Bazley's projection for a perturbed oscillator on the line

(a) A particle on the line has H = −d²/dx² + V with V = V₀ + P, V₀ = x² and P = 12/(x⁴ + 1) (ħ²/2m = 1). E₀ is its lowest energy. Bound E₀ from below using only matrix elements of 1/P.
(b) As in (a), with P = 12/(x⁴ + 4).

Bounds are rounded outwards (lower ones down, upper ones up). Gaps and percentages come from the rounded numbers as printed.

(a) The ground state has no node, so work among even states. By symmetry all formulas are written for x > 0.

With V₀ alone the levels are eₙ = 4n + 1, so E₀ ≥ 1. As P > 0, Cauchy–Schwarz gives P ≥ Σ|φᵢ⟩(M⁻¹)ᵢⱼ⟨φⱼ| over the first few eigenfunctions, with Mᵢⱼ = (φᵢ, φⱼ/P). This leaves all other levels unmoved. Here 1/P = x⁴/12 + 1/12. In units of ‖φ₀‖², integrals are averages over e^(−x²), with ⟨xⁿ⁺²⟩/⟨xⁿ⟩ = (n + 1)/2.

Start with φ₀ = e^(−x²/2):
  M₀₀ = ⟨1/12 + x⁴/12⟩ = 1/12 + 1/16 = 7/48
The lowest level moves to 1 + 48/7 = 55/7, but e₁ = 5 stays put and caps the bound.

Add φ₁ = (1 − 2x²)e^(−x²/2), of energy 5 and squared norm 2:
  M₀₁ = ⟨1/12 − x²/6 + x⁴/12 − x⁶/6⟩ = 1/12 − 1/12 + 1/16 − 5/16 = −1/4
  M₁₁ = ⟨1/12 − x²/3 + 5x⁴/12 − x⁶/3 + x⁸/3⟩ = 1/12 − 1/6 + 5/16 − 5/8 + 35/16 = 43/24
On this span the operator is diag(e) + M⁻¹diag(‖φ‖²) = [[2293/229, 576/229], [288/229, 1481/229]]. Its characteristic equation 229E² − 3774E + 14105 = 0 has no root below 5.72, which is under e₂ = 9 and so bounds E₀.

Upper bound. Take ψ = (1 + 3x²/2 + x⁴ + 3x⁶/2)φ with φ = e^(−3x²/4), where the prefactor cancels the denominator of P. Averaging over the normalized φ², ⟨xⁿ⁺²⟩/⟨xⁿ⟩ = (n + 1)/3, so ⟨x²⟩ = 1/3, ⟨x⁴⟩ = 1/3, ⟨x⁶⟩ = 5/9, ⟨x⁸⟩ = 35/27, ⟨x¹⁰⟩ = 35/9, ⟨x¹²⟩ = 385/27 and ⟨x¹⁴⟩ = 5005/81. Then
  norm = ⟨9x¹²/4 + 3x¹⁰ + 11x⁸/2 + 6x⁶ + 17x⁴/4 + 3x² + 1⟩ = 385/12 + 35/3 + 385/54 + 10/3 + 17/12 + 1 + 1 = 1556/27
  kinetic = ⟨81x¹⁴/16 − 135x¹²/4 + 387x¹⁰/8 + 39x⁸/2 + 409x⁶/16 + 21x⁴/4 + 9x²/4⟩ = 5005/16 − 1925/4 + 1505/8 + 455/18 + 2045/144 + 7/4 + 3/4 = 185/3
  potential = ⟨9x¹⁴/4 + 3x¹² + 11x¹⁰/2 + 33x⁸ + 161x⁶/4 + 42x⁴ + 37x² + 12⟩ = 5005/36 + 385/9 + 385/18 + 385/9 + 805/36 + 14 + 37/3 + 12 = 920/3
and E₀ ≤ (185/3 + 920/3)/(1556/27) = 9945/1556 < 6.40.

So 5.72 ≤ E₀ ≤ 6.40, a gap of 13% of the shift that P causes (5.26). Numerically (uncertified) E₀ ≈ 6.258. On the same scale the lower bounds 1.00, 5.00 and 5.72 miss it by 100%, 24% and 10%, and the upper by 2.7%.

(b) With V₀ alone the levels are eₙ = 4n + 1, so E₀ ≥ 1. Here 1/P = x⁴/12 + 1/3.

Start with φ₀ = e^(−x²/2):
  M₀₀ = ⟨1/3 + x⁴/12⟩ = 1/3 + 1/16 = 19/48
The lowest level moves to 1 + 48/19 = 67/19, which is under e₁ = 5 and so bounds E₀.

Add φ₁ = (1 − 2x²)e^(−x²/2), of energy 5 and squared norm 2:
  M₀₁ = ⟨1/3 − 2x²/3 + x⁴/12 − x⁶/6⟩ = 1/3 − 1/3 + 1/16 − 5/16 = −1/4
  M₁₁ = ⟨1/3 − 4x²/3 + 17x⁴/12 − x⁶/3 + x⁸/3⟩ = 1/3 − 2/3 + 17/16 − 5/8 + 35/16 = 55/24
On this span the operator is diag(e) + M⁻¹diag(‖φ‖²) = [[3613/973, 576/973], [288/973, 5777/973]]. Its characteristic equation 973E² − 9390E + 21281 = 0 has no root below 3.637, which is under e₂ = 9 and so bounds E₀.

Upper bound. Take ψ = (4 + 2x² + x⁴ + x⁶/2)φ with φ = e^(−x²), where the prefactor cancels the denominator of P. Averaging over the normalized φ², ⟨xⁿ⁺²⟩/⟨xⁿ⟩ = (n + 1)/4, so ⟨x²⟩ = 1/4, ⟨x⁴⟩ = 3/16, ⟨x⁶⟩ = 15/64, ⟨x⁸⟩ = 105/256, ⟨x¹⁰⟩ = 945/1024, ⟨x¹²⟩ = 10395/4096 and ⟨x¹⁴⟩ = 135135/16384. Then
  norm = ⟨x¹²/4 + x¹⁰ + 3x⁸ + 8x⁶ + 12x⁴ + 16x² + 16⟩ = 10395/16384 + 945/1024 + 315/256 + 15/8 + 9/4 + 4 + 16 = 440939/16384
  kinetic = ⟨x¹⁴ − 2x¹² + x¹⁰ + 8x⁸ − 8x⁶ + 16x²⟩ = 135135/16384 − 10395/2048 + 945/1024 + 105/32 − 15/8 + 4 = 155671/16384
  potential = ⟨x¹⁴/4 + x¹² + 3x¹⁰ + 11x⁸ + 24x⁶ + 40x⁴ + 64x² + 48⟩ = 135135/65536 + 10395/4096 + 2835/1024 + 1155/256 + 45/8 + 15/2 + 16 + 48 = 5833039/65536
and E₀ ≤ (155671/16384 + 5833039/65536)/(440939/16384) < 3.6603.

So 3.6370 ≤ E₀ ≤ 3.6603, a gap of 0.88% of the shift that P causes (2.65). Numerically (uncertified) E₀ ≈ 3.64559. On the same scale the lower bounds 1.0000, 3.5263 and 3.6370 miss it by 100%, 4.5% and 0.32%, and the upper by 0.56%.